Density-matrix conditions for a 12-site piece of the square lattice in the attractive Hubbard model

The sites, with one orbital each, lie on a square grid:

 1   2
 3   4   5   6
 7       8   9  10
            11  12

The 14 nearest-neighbour bonds are 1–2, 3–4–5–6, 8–9–10, 11–12, 1–3, 2–4, 3–7, 5–8, 6–9, 9–11 and 10–12. The Hamiltonian is H = −Σ tᵢⱼhᵢⱼ + U Σ nᵢ↑nᵢ↓, where hᵢⱼ = Σσ (c†ᵢσ cⱼσ + h.c.) hops along a bond. The hopping tᵢⱼ is 0.5 on 1–2, and 1 on the other bonds, with U = −6.

We bound E₀, the lowest energy of this finite lattice model with 11 electrons and any spin, by minimizing ⟨H⟩ under conditions that every two-electron density matrix obeys. The dual solutions are verified in interval arithmetic.

Bounds are rounded outwards (lower ones down, upper ones up, after a tiny safety margin that can shift even round values). Gaps, gains and their percentages come from the printed numbers.

The one-electron levels are ±2.532, ±2.077, ±1.426, ±0.672, ±0.198 and 0 (twice), so 11 free electrons leave an open shell, with one in the two orbitals at 0. The best determinant found gives E₀ ≤ −35.142 and a Lanczos vector of spin 1/2 over 731,808 determinants gives E₀ ≤ −36.383, a correlation energy of 1.241.

Averaged over spin rotations and the four permutations of the sites that preserve H, the one- and two-electron density matrices have 2967 distinct entries, which fix ⟨H⟩ and are tied by ⟨Σnᵢ⟩ = 11 and ⟨c†c(Σnᵢ − 11)⟩ = 0. Condition D asks for ⟨A†A⟩ ≥ 0 for every combination A of products cc, which gives blocks of 78 singlet and 66 triplet pairs. Alone, it lets all 55 electron pairs take the ground state of two electrons with the one-body terms divided by 10. That energy is at least −6.0184 for a singlet and −0.4610 for a triplet, so E₀ ≥ 55×(−6.0184) = −331.0120. This puts 5.95 electrons in one orbital.

Q does the same for c†c†, and G for c†c less a constant, with 144 charge and 144 spin operators. T1 and T2 ask for ⟨A†A + AA†⟩ ≥ 0 with A made of ccc or of c†cc, in which three-electron terms cancel. Here their terms lie on at most two sites or on one of the 22 connected triples. Symmetry splits the blocks further.

conditions | largest block | seconds | E₀ ≥ | gap/correlation energy
DQ | 57 | 10 | −330.742 | 23720%
DG | 102 | 14 | −38.770 | 192%
DQG | 102 | 19 | −38.624 | 181%
DQG + T1 | 120 | 16 | −38.493 | 170%
DQG + T2 terms within a bond | 102 | 14 | −38.622 | 180%
DQG + T2 terms on any two sites | 286 | 24 | −38.299 | 154%
DQG + T1 + T2 | 370 | 48 | −38.205 | 147%

The optima found violate the missing conditions by these lowest eigenvalues, for A with a unit vector of coefficients over distinct products of spin orbitals.

optimum | Q (singlet, triplet) | G (charge, spin) | T1 (spin ½, 3/2) | T2 (spin ½, 3/2)
D | −2.5, −2.5 | −11, −27 | −3.0, −3.0 | −27, −27
DQ | imposed | −4.5, −4.5 | −0.48, −0.43 | −4.5, −4.5
DG | −0.13, −0.015 | imposed | −0.11, −0.036 | −0.11, −0.074
DQG | imposed | imposed | −0.065, −0.032 | −0.080, −0.037
DQG + T1 | imposed | imposed | imposed | −0.070, −0.048

A most violated T2 operator at the DQG optimum has 4%, 87% and 9% of its weight on one, two and three sites. Of the 0.419 that T1 and T2 gain together, T1 alone brings 31% and T2 within bonds 0.5%. Taking one block out of DQG lowers its unrounded bound by 291.824 for G's spin block, 0.164 for G's charge block, 0.144 for Q's singlets, 0.105 for D's singlets and 0.002 for D's triplets, and by under 0.001 for Q's triplets. Some of the uncertified optimal moments compare with the symmetry-averaged trial state's as follows.

moment | DQ | DQG | all five | trial state
⟨n₁⟩ | 0.944 | 0.718 | 0.704 | 1.208
⟨n₂⟩ | 0.951 | 1.070 | 1.076 | 0.799
⟨n₃⟩ | 0.881 | 1.101 | 1.111 | 0.913
⟨n₄⟩ | 0.894 | 0.889 | 0.886 | 1.051
⟨n₅⟩ | 0.892 | 1.100 | 1.090 | 1.069
⟨n₁↑n₁↓⟩ | 4.715 | 0.327 | 0.317 | 0.552
⟨n₂↑n₂↓⟩ | 4.749 | 0.499 | 0.498 | 0.335
⟨n₃↑n₃↓⟩ | 4.396 | 0.483 | 0.482 | 0.364
⟨n₄↑n₄↓⟩ | 4.462 | 0.378 | 0.369 | 0.388
⟨n₅↑n₅↓⟩ | 4.452 | 0.485 | 0.473 | 0.384
⟨h₁₂⟩ | 0.042 | 0.370 | 0.298 | 0.332
⟨h₁₃⟩ | 0.097 | 0.723 | 0.727 | 0.715
⟨h₂₄⟩ | 0.099 | 0.805 | 0.846 | 0.834
⟨h₃₄⟩ | 0.093 | 0.578 | 0.557 | 0.590
⟨h₃₇⟩ | 0.100 | 0.866 | 0.847 | 0.877
⟨S₁·S₂⟩ | −0.001 | −0.010 | −0.007 | −0.007
⟨S₁·S₃⟩ | −0.005 | −0.030 | −0.034 | −0.033
⟨S₂·S₄⟩ | −0.005 | −0.034 | −0.042 | −0.035
⟨S₃·S₄⟩ | −0.005 | −0.021 | −0.024 | −0.021
natural occupation 5 | 0.950 | 1.161 | 1.127 | 1.320
natural occupation 6 | 0.933 | 0.730 | 0.765 | 0.841
natural occupation 7 | 0.928 | 0.691 | 0.729 | 0.703

As the electron number N varies, the first three rungs give these lower bounds.

N | best determinant | trial spin | E₀ ≤ | DQ | DG | DQG | last gap/correlation energy
7 | −22.806 | 1/2 | −24.009 | −126.971 | −25.914 | −25.873 | 155%
8 | −27.799 | 0 | −28.682 | −168.924 | −29.251 | −29.174 | 56%
9 | −29.037 | 1/2 | −30.339 | −216.877 | −32.503 | −32.396 | 158%
10 | −34.148 | 0 | −35.006 | −270.830 | −35.678 | −35.547 | 63%
11 | −35.142 | 1/2 | −36.383 | −330.742 | −38.770 | −38.624 | 181%
12 | −39.850 | 0 | −41.006 | −396.001 | −41.791 | −41.647 | 55%
13 | −41.142 | 1/2 | −42.383 | −336.742 | −44.768 | −44.624 | 181%